The order of the low levels of LiHeH⁴⁺ (line, R = 2 bohr)

Two electrons move in the continuum around fixed nuclei: Li, H and He lie on a line in that order, with spacing R, where R = 2. In atomic units Ĥ = h₁ + h₂ + 1/r₁₂, with h = −∇²/2 − 3/r_Li − 1/r_H − 2/r_He. Energies omit the nuclear repulsion, 2/2 + 3/2 + 6/4 = 4. The point group is C∞v, of whose rotations about the z axis only multiples of 45° are used to sort the states. Levels are numbered 1¹Σ⁺, 2¹Σ⁺, … in each sector. How much of their order can be proved?

Bounds are rounded outwards (lower ones down, upper ones up). Gaps come from the printed numbers.

The states of h below −1.11 are counted by the eigenvalues above 1 of its Birman–Schwinger kernel. Expanding that in 1518 Sturmians, with a bound on the rest, shows that eigenvalue number 18 is at most 0.972, so there are only 17: 7×σ + 4×π + δ. Gaussian orbitals |i⟩ approximate those, and 5×σ + 2×π more allow for correlation. Bounds on their residuals prove h ≥ Σ eᵢ|i⟩⟨i| − 1.11(1 − P), where P projects on all 26. These are the main ones used below, with their radius about the centre of charge, their mean inverse distance from each kind of centre (which shows where they sit) and their e:

orbital | √⟨r²⟩ | ⟨1/r_Li⟩ | ⟨1/r_H⟩ | ⟨1/r_He⟩ | e
1σ | 1.74 | 2.99 | 0.51 | 0.25 | −5.506
2σ | 2.29 | 0.28 | 0.61 | 1.83 | −3.302
3σ | 1.44 | 0.62 | 1.17 | 0.63 | −2.756
1π | 2.10 | 0.73 | 0.52 | 0.29 | −2.102

Without repulsion a configuration has its bare energy, the sum of its e. A state with an electron outside P is only known to lie above −5.506 − 1.11 = −6.616, a ceiling on every bound from these orbitals. Bazley's projection restores part of the repulsion: by Cauchy–Schwarz, 1/r₁₂ is at least the operator that is (Q r₁₂ Q)⁻¹ on a set Q of configurations and 0 elsewhere, so that replacement lowers every level. Here Q holds all 676 products, and the true Ĥ in the same space gives upper bounds (18 s). Each gap is relative to the level's distance below the one-electron ion at −5.505.

level | leading configuration (uncertified) | its bare energy | lower | upper | gap
1¹Σ⁺ | (1σ)² 96% | −5.506 − 5.506 = −11.012 | −9.453 | −9.283 | 4.5%
1³Σ⁺ | 1σ 2σ 99% | −5.506 − 3.302 = −8.808 | −8.538 | −8.535 | 0.099%
2¹Σ⁺ | 1σ 2σ 98% | −5.506 − 3.302 = −8.808 | −8.537 | −8.533 | 0.13%
2³Σ⁺ | 1σ 3σ 96% | −5.506 − 2.756 = −8.262 | −7.748 | −7.739 | 0.40%
3¹Σ⁺ | 1σ 3σ 92% | −5.506 − 2.756 = −8.262 | −7.710 | −7.687 | 1.1%
1³Π | 1σ 1π 73% | −5.506 − 2.102 = −7.608 | −7.055 | −7.044 | 0.71%
1¹Π | 1σ 1π 63% | −5.506 − 2.102 = −7.608 | −7.038 | −7.024 | 0.92%

The same calculation puts every other level at −6.837 or above, so exactly 3·1 + 1·2 + 2·3 + 1·6 = 17 states lie lower, counting each level's spin and spatial degeneracy. The proved order is 1¹Σ⁺ < {1³Σ⁺, 2¹Σ⁺} < 2³Σ⁺ < 3¹Σ⁺ < 1³Π < 1¹Π, with overlapping enclosures in braces.

Separate Temple–Lehmann bounds with correlated Gaussians narrow 1¹Σ⁺ to [−9.2977895, −9.2977182], 1³Σ⁺ to [−8.5352082, −8.5351660] and 1³Π to [−7.04782, −7.04626].

Where one configuration makes up at least half of both a triplet and a singlet of the same symmetry, the best of these enclosures test Hund's rule. The means are those of the pure configuration in each spin:

configuration | levels | ⟨r₁₂⟩ | ⟨1/r₁₂⟩ | singlet − triplet | lower level
1σ 2σ | 1³Σ⁺, 2¹Σ⁺ | 3.80, 3.80 | 0.279, 0.281 | [−0.0018340, 0.0022082] | undecided
1σ 3σ | 2³Σ⁺, 3¹Σ⁺ | 2.21, 2.17 | 0.546, 0.620 | [0.029, 0.061] | triplet
1σ 1π | 1³Π, 1¹Π | 1.83, 1.75 | 0.664, 0.761 | [0.00826, 0.02382] | triplet